A sum of squares for the Ising model in a tilted field on an open ladder of three rungs

Each site has a spin ½ with Pauli matrices X, Y, Z, and a string is a product of these. Enclose the lowest eigenvalue E₀ of
  (a) H = 2Z₁Z₂ + 2Z₁Z₃ + 2Z₂Z₄ + 2Z₃Z₄ + 2Z₃Z₅ + 2Z₄Z₆ + 2Z₅Z₆ − 2X₁ − 2X₂ − 2X₃ − 2X₄ − 2X₅ − 2X₆ − Z₁ − Z₂ − Z₃ − Z₄ − Z₅ − Z₆
  (b) H = −Z₁Z₂ − Z₁Z₃ − Z₂Z₄ − Z₃Z₄ − Z₃Z₅ − Z₄Z₆ − Z₅Z₆ − X₁ − X₂ − X₃ − X₄ − X₅ − X₆ − Z₁ − Z₂ − Z₃ − Z₄ − Z₅ − Z₆

Bounds are rounded outwards (lower ones down, upper ones up). Unless stated otherwise, percentages come from the rounded numbers as printed.

(a) Giving each term its own lowest eigenvalue, E₀ ≥ −32. The aim is to write the energy as a constant plus squares A†A, whose means cannot be negative. H is unchanged by the site permutations (1 5)(2 6) and (1 2)(3 4)(5 6). Average the ground state over the group that these generate, and write ≃ between operators that then have equal means. Then H ≃ 4Z₁Z₂ + 8Z₁Z₃ + 2Z₃Z₄ − 8X₁ − 4X₃ − 4Z₁ − 2Z₃. In A†A, two strings with real coefficients leave a cross term only if they commute, and a relative factor i reverses that. Take
  A₁ = 5 + 3Z₂Z₄ + 2Z₃Z₄ − 4X₄ − Z₄
    A₁² = 55 + 30Z₂Z₄ + 20Z₃Z₄ − 40X₄ − 10Z₄ + 12Z₂Z₃ − 6Z₂ − 4Z₃ ≃ 55 + 30Z₁Z₃ + 20Z₃Z₄ − 40X₃ − 14Z₃ + 12Z₁Z₄ − 6Z₁
  A₂ = 10 + 4Z₄Z₆ + 3Z₅Z₆ − 6X₆ − 2Z₆ − 2Z₃Z₆
    A₂² = 169 + 80Z₄Z₆ + 60Z₅Z₆ − 120X₆ − 40Z₆ − 40Z₃Z₆ + 24Z₄Z₅ − 16Z₄ − 16Z₃Z₄ − 12Z₅ − 12Z₃Z₅ + 8Z₃ ≃ 169 + 68Z₁Z₃ + 60Z₁Z₂ − 120X₁ − 52Z₁ − 16Z₁Z₄ − 8Z₃ − 16Z₃Z₄
Let W = 3A₁² + 2A₂², and compare it with the energy term by term:
operator | coefficient in W | in 30H
Z₁Z₂ | 2·60 = 120 | 120
Z₁Z₃ | 3·30 + 2·68 = 226 | 240
Z₃Z₄ | 3·20 + 2·(−16) = 28 | 60
X₁ | 2·(−120) = −240 | −240
X₃ | 3·(−40) = −120 | −120
Z₁ | 3·(−6) + 2·(−52) = −122 | −120
Z₃ | 3·(−14) + 2·(−8) = −58 | −60
Z₁Z₄ | 3·12 + 2·(−16) = 4 | 0
1 | 3·55 + 2·169 = 503 | 0
So 30H ≃ W − 503 + 14Z₁Z₃ + 32Z₃Z₄ + 2Z₁ − 2Z₃ − 4Z₁Z₄. As ⟨W⟩ ≥ 0 and no string's mean exceeds 1 in size, E₀ ≥ (−503 − 14 − 32 − 2 − 2 − 4)/30 = −557/30 ≥ −18.5667.

For an upper bound, take these blocks side by side (unnormalized, with Z = 1 on ↑):
  4|↑⟩ + |↓⟩ on site 1, with ⟨X₁⟩ = 8/17, ⟨Z₁⟩ = 15/17
  |↑⟩ + 3|↓⟩ on site 2, with ⟨X₂⟩ = 3/5, ⟨Z₂⟩ = −4/5
  |↑⟩ + 4|↓⟩ on site 3, with ⟨X₃⟩ = 8/17, ⟨Z₃⟩ = −15/17
  6|↑⟩ + |↓⟩ on site 4, with ⟨X₄⟩ = 12/37, ⟨Z₄⟩ = 35/37
  4|↑⟩ + |↓⟩ on site 5, with ⟨X₅⟩ = 8/17, ⟨Z₅⟩ = 15/17
  |↑⟩ + 3|↓⟩ on site 6, with ⟨X₆⟩ = 3/5, ⟨Z₆⟩ = −4/5
A term's mean is the product of its parts' means in the blocks. This gives ⟨H⟩ = 2·(15/17)·(−4/5) + 2·(15/17)·(−15/17) + 2·(−4/5)·(35/37) + 2·(−15/17)·(35/37) + 2·(−15/17)·(15/17) + 2·(35/37)·(−4/5) + 2·(15/17)·(−4/5) − 2·(8/17) − 2·(3/5) − 2·(8/17) − 2·(12/37) − 2·(8/17) − 2·(3/5) − 15/17 + 4/5 + 15/17 − 35/37 − 15/17 + 4/5 ≤ −16.7345.

Hence −18.5667 ≤ E₀ ≤ −16.7345, a gap of 11% of the trial energy's depth below the spectrum's mean (at 0). Numerically (uncertified) E₀ ≈ −17.0191, so the lower bound has 84% of the slack. Of the unrounded lower bound's slack in the ground state, in shares rounded to add up, the squares in turn hold 43%, 24%, and the leftover terms 33%.

(b) Term by term, E₀ ≥ −19. Average as before. Then H ≃ −2Z₁Z₂ − 4Z₁Z₃ − Z₃Z₄ − 4X₁ − 2X₃ − 4Z₁ − 2Z₃. Take
  A₁ = 3 + Z₃ − 10Z₄ + 6Z₆ + 3iY₄ − 2iY₆
    A₁†A₁ = 159 + 6Z₃ − 60Z₄ + 36Z₆ − 20Z₃Z₄ + 12Z₃Z₆ − 120Z₄Z₆ − 60X₄ − 24X₆ − 12Y₄Y₆ ≃ 159 − 54Z₃ + 36Z₁ − 20Z₃Z₄ + 12Z₁Z₄ − 120Z₁Z₃ − 60X₃ − 24X₁ − 12Y₁Y₃
  A₂ = 8 − 2Z₅Z₆ − X₅ − 6Z₆ + iY₄ + 3iY₆
    A₂†A₂ = 115 − 32Z₅Z₆ − 16X₅ − 96Z₆ + 24Z₅ − 12Z₅X₆ + 12X₅Z₆ − 36X₆ + 6Y₄Y₆ ≃ 115 − 32Z₁Z₂ − 52X₁ − 72Z₁ + 6Y₁Y₃
Let W = 6A₁†A₁ + 11A₂†A₂:
operator | in W | in 180H
Z₁Z₂ | 11·(−32) = −352 | −360
Z₁Z₃ | 6·(−120) = −720 | −720
Z₃Z₄ | 6·(−20) = −120 | −180
X₁ | 6·(−24) + 11·(−52) = −716 | −720
X₃ | 6·(−60) = −360 | −360
Z₁ | 6·36 + 11·(−72) = −576 | −720
Z₃ | 6·(−54) = −324 | −360
Z₁Z₄ | 6·12 = 72 | 0
Y₁Y₃ | 6·(−12) + 11·6 = −6 | 0
1 | 6·159 + 11·115 = 2219 | 0
So 180H ≃ W − 2219 − 8Z₁Z₂ − 60Z₃Z₄ − 4X₁ − 144Z₁ − 36Z₃ − 72Z₁Z₄ + 6Y₁Y₃. Thus E₀ ≥ (−2219 − 8 − 60 − 4 − 144 − 36 − 72 − 6)/180 = −2549/180 ≥ −14.1612.

For an upper bound, take these blocks side by side:
  6|↑↑⟩ + |↑↓⟩ + |↓↑⟩ on sites 1 and 2, with ⟨X₁⟩ = ⟨X₂⟩ = 6/19, ⟨Z₁⟩ = ⟨Z₂⟩ = 18/19, ⟨Z₁Z₂⟩ = 17/19
  7|↑↑⟩ + |↑↓⟩ + |↓↑⟩ on sites 3 and 4, with ⟨X₃⟩ = ⟨X₄⟩ = 14/51, ⟨Z₃⟩ = ⟨Z₄⟩ = 49/51, ⟨Z₃Z₄⟩ = 47/51
  6|↑↑⟩ + |↑↓⟩ + |↓↑⟩ on sites 5 and 6, with ⟨X₅⟩ = ⟨X₆⟩ = 6/19, ⟨Z₅⟩ = ⟨Z₆⟩ = 18/19, ⟨Z₅Z₆⟩ = 17/19
This gives ⟨H⟩ = −17/19 − (18/19)·(49/51) − (18/19)·(49/51) − 47/51 − (49/51)·(18/19) − (49/51)·(18/19) − 17/19 − 6/19 − 6/19 − 14/51 − 14/51 − 6/19 − 6/19 − 18/19 − 18/19 − 49/51 − 49/51 − 18/19 − 18/19 ≤ −13.8751.

Hence −14.1612 ≤ E₀ ≤ −13.8751, a gap of 2.1% of the trial energy's depth below the spectrum's mean (at 0). Numerically E₀ ≈ −13.9139, so the lower bound has 86% of the slack. The squares hold 5%, 30%, and the leftover terms 65%.